A Jastrow factor for the transverse-field Ising model on a graph of six sites and six bonds

Each site has a spin ½ with Pauli matrices X, Y, Z, and a string is a product of these. Enclose the lowest eigenvalue E₀ of
  (a) H = −2Z₁Z₂ − 2Z₂Z₃ − 2Z₃Z₄ − 2Z₃Z₅ − 2Z₄Z₅ − 2Z₅Z₆ − X₁ − X₂ − X₃ − X₄ − X₅ − X₆
  (b) H = −3Z₁Z₂ + Z₂Z₃ − 2Z₃Z₄ + Z₃Z₅ − 3Z₄Z₅ + Z₅Z₆ − 4X₁ − 4X₂ − 4X₃ − 5X₄ − 5X₅ − 3X₆

Bounds are rounded outwards (lower ones down, upper ones up). Percentages come from the rounded numbers as printed.

(a) Call a bond broken if its ZZ term is positive, and let ψ be the product of a factor x for each broken bond. No off-diagonal element of H is positive, so the least value of Hψ/ψ is a lower bound (Barta). Flipping a spin multiplies ψ by x for each of its bonds that breaks, and by 1/x for each that heals. Divide the size of each ZZ coupling into shares for its first and second site. Then Hψ/ψ is a sum over sites of a field term, the coefficient of X times those factors, and a bond term, the shares of the broken bonds minus those of the others. Each site can be minimized separately. Take
bond | x | shares of its two sites
1–2 | 1/3 | 5/4, 3/4
2–3 | 3/5 | 7/4, 1/4
3–4 | 2/5 | 5/4, 3/4
3–5 | 4/5 | 1, 1
4–5 | 2/3 | 1, 1
5–6 | 1/3 | 3/4, 5/4
Each line names a site's bonds, and gives its field term plus its bond term for every pattern, in binary order with 1 for broken (00, 01, 10, 11 for two bonds):
  sites 1 (1–2) and 6 (5–6), x = (1/3), shares (5/4): −1/3 − 5/4, −3 + 5/4; least −7/4
  site 2 (1–2, 2–3), x = (1/3, 3/5), shares (3/4, 7/4): −1/5 − 5/2, −5/9 + 1, −9/5 − 1, −5 + 5/2; least −14/5
  site 3 (2–3, 3–4, 3–5), x = (3/5, 2/5, 4/5), shares (1/4, 5/4, 1): −24/125 − 5/2, −3/10 − 1/2, −6/5, −15/8 + 2, −8/15 − 2, −5/6, −10/3 + 1/2, −125/24 + 5/2; least −17/6
  site 4 (3–4, 4–5), x = (2/5, 2/3), shares (3/4, 1): −4/15 − 7/4, −3/5 + 1/4, −5/3 − 1/4, −15/4 + 7/4; least −121/60
  site 5 (3–5, 4–5, 5–6), x = (4/5, 2/3, 1/3), shares (1, 1, 3/4): −8/45 − 11/4, −8/5 − 5/4, −2/5 − 3/4, −18/5 + 3/4, −5/18 − 3/4, −5/2 + 3/4, −5/8 + 5/4, −45/8 + 11/4; least −527/180
So E₀ ≥ −7/4 − 14/5 − 17/6 − 121/60 − 527/180 − 7/4 = −1267/90 ≥ −14.0778.

For an upper bound, take these blocks side by side (unnormalized, with Z = 1 on ↑):
  4|↑⟩ + |↓⟩ on site 1, with ⟨X₁⟩ = 8/17, ⟨Z₁⟩ = 15/17
  7|↑↑⟩ + |↑↓⟩ + |↓↑⟩ on sites 2 and 3, with ⟨X₂⟩ = ⟨X₃⟩ = 14/51, ⟨Z₂⟩ = ⟨Z₃⟩ = 49/51, ⟨Z₂Z₃⟩ = 47/51
  7|↑↑⟩ + |↑↓⟩ + |↓↑⟩ on sites 4 and 5, with ⟨X₄⟩ = ⟨X₅⟩ = 14/51, ⟨Z₄⟩ = ⟨Z₅⟩ = 49/51, ⟨Z₄Z₅⟩ = 47/51
  4|↑⟩ + |↓⟩ on site 6, with ⟨X₆⟩ = 8/17, ⟨Z₆⟩ = 15/17
A term's mean is the product of its parts' means in the blocks. This gives ⟨H⟩ = −2·(15/17)·(49/51) − 2·(47/51) − 2·(49/51)·(49/51) − 2·(49/51)·(49/51) − 2·(47/51) − 2·(49/51)·(15/17) − 8/17 − 14/51 − 14/51 − 14/51 − 14/51 − 8/17 ≤ −12.8089.

Hence −14.0778 ≤ E₀ ≤ −12.8089, a gap of 9.9% of the trial energy's depth below the spectrum's mean (at 0). Numerically (uncertified) E₀ ≈ −12.9236, so the lower bound has 91% of the slack.

(b) Take
bond | x | shares of its two sites
1–2 | 2/3 | 3/2, 3/2
2–3 | 7/8 | 1/2, 1/2
3–4 | 4/5 | 1, 1
3–5 | 7/8 | 1/2, 1/2
4–5 | 4/5 | 3/2, 3/2
5–6 | 6/7 | 1/2, 1/2
The site terms are
  site 1 (1–2), x = (2/3), shares (3/2): −8/3 − 3/2, −6 + 3/2; least −9/2
  site 2 (1–2, 2–3), x = (2/3, 7/8), shares (3/2, 1/2): −7/3 − 2, −64/21 − 1, −21/4 + 1, −48/7 + 2; least −34/7
  site 3 (2–3, 3–4, 3–5), x = (7/8, 4/5, 7/8), shares (1/2, 1, 1/2): −49/20 − 2, −16/5 − 1, −245/64, −5 + 1, −16/5 − 1, −1024/245, −5 + 1, −320/49 + 2; least −222/49
  site 4 (3–4, 4–5), x = (4/5, 4/5), shares (1, 3/2): −16/5 − 5/2, −5 + 1/2, −5 − 1/2, −125/16 + 5/2; least −57/10
  site 5 (3–5, 4–5, 5–6), x = (7/8, 4/5, 6/7), shares (1/2, 3/2, 1/2): −3 − 5/2, −49/12 − 3/2, −75/16 + 1/2, −1225/192 + 3/2, −192/49 − 3/2, −16/3 − 1/2, −300/49 + 3/2, −25/3 + 5/2; least −35/6
  site 6 (5–6), x = (6/7), shares (1/2): −18/7 − 1/2, −7/2 + 1/2; least −43/14
So E₀ ≥ −9/2 − 34/7 − 222/49 − 57/10 − 35/6 − 43/14 ≥ −28.4926.

For an upper bound, take these blocks side by side:
  3|↑↑⟩ + 2|↑↓⟩ + 2|↓↑⟩ + 3|↓↓⟩ on sites 1 and 2, with ⟨X₁⟩ = ⟨X₂⟩ = 12/13, ⟨Z₂⟩ = 0, ⟨Z₁Z₂⟩ = 5/13
  5|↑↑↑⟩ + 4|↑↑↓⟩ + 3|↑↓↑⟩ + 4|↑↓↓⟩ + 4|↓↑↑⟩ + 3|↓↑↓⟩ + 4|↓↓↑⟩ + 5|↓↓↓⟩ on sites 3, 4 and 5, with ⟨X₃⟩ = ⟨X₅⟩ = 32/33, ⟨Z₃⟩ = ⟨Z₅⟩ = 0, ⟨X₄⟩ = 31/33, ⟨Z₃Z₄⟩ = ⟨Z₄Z₅⟩ = 8/33, ⟨Z₃Z₅⟩ = 1/33
  |↑⟩ + |↓⟩ on site 6, with ⟨X₆⟩ = 1, ⟨Z₆⟩ = 0
This gives ⟨H⟩ = −3·(5/13) − 2·(8/33) + 1/33 − 3·(8/33) − 4·(12/13) − 4·(12/13) − 4·(32/33) − 5·(31/33) − 5·(32/33) − 3 ≤ −26.1445.

Hence −28.4926 ≤ E₀ ≤ −26.1445, a gap of 9.0% of the trial energy's depth below the spectrum's mean (at 0). Numerically E₀ ≈ −26.3081, so the lower bound has 93% of the slack.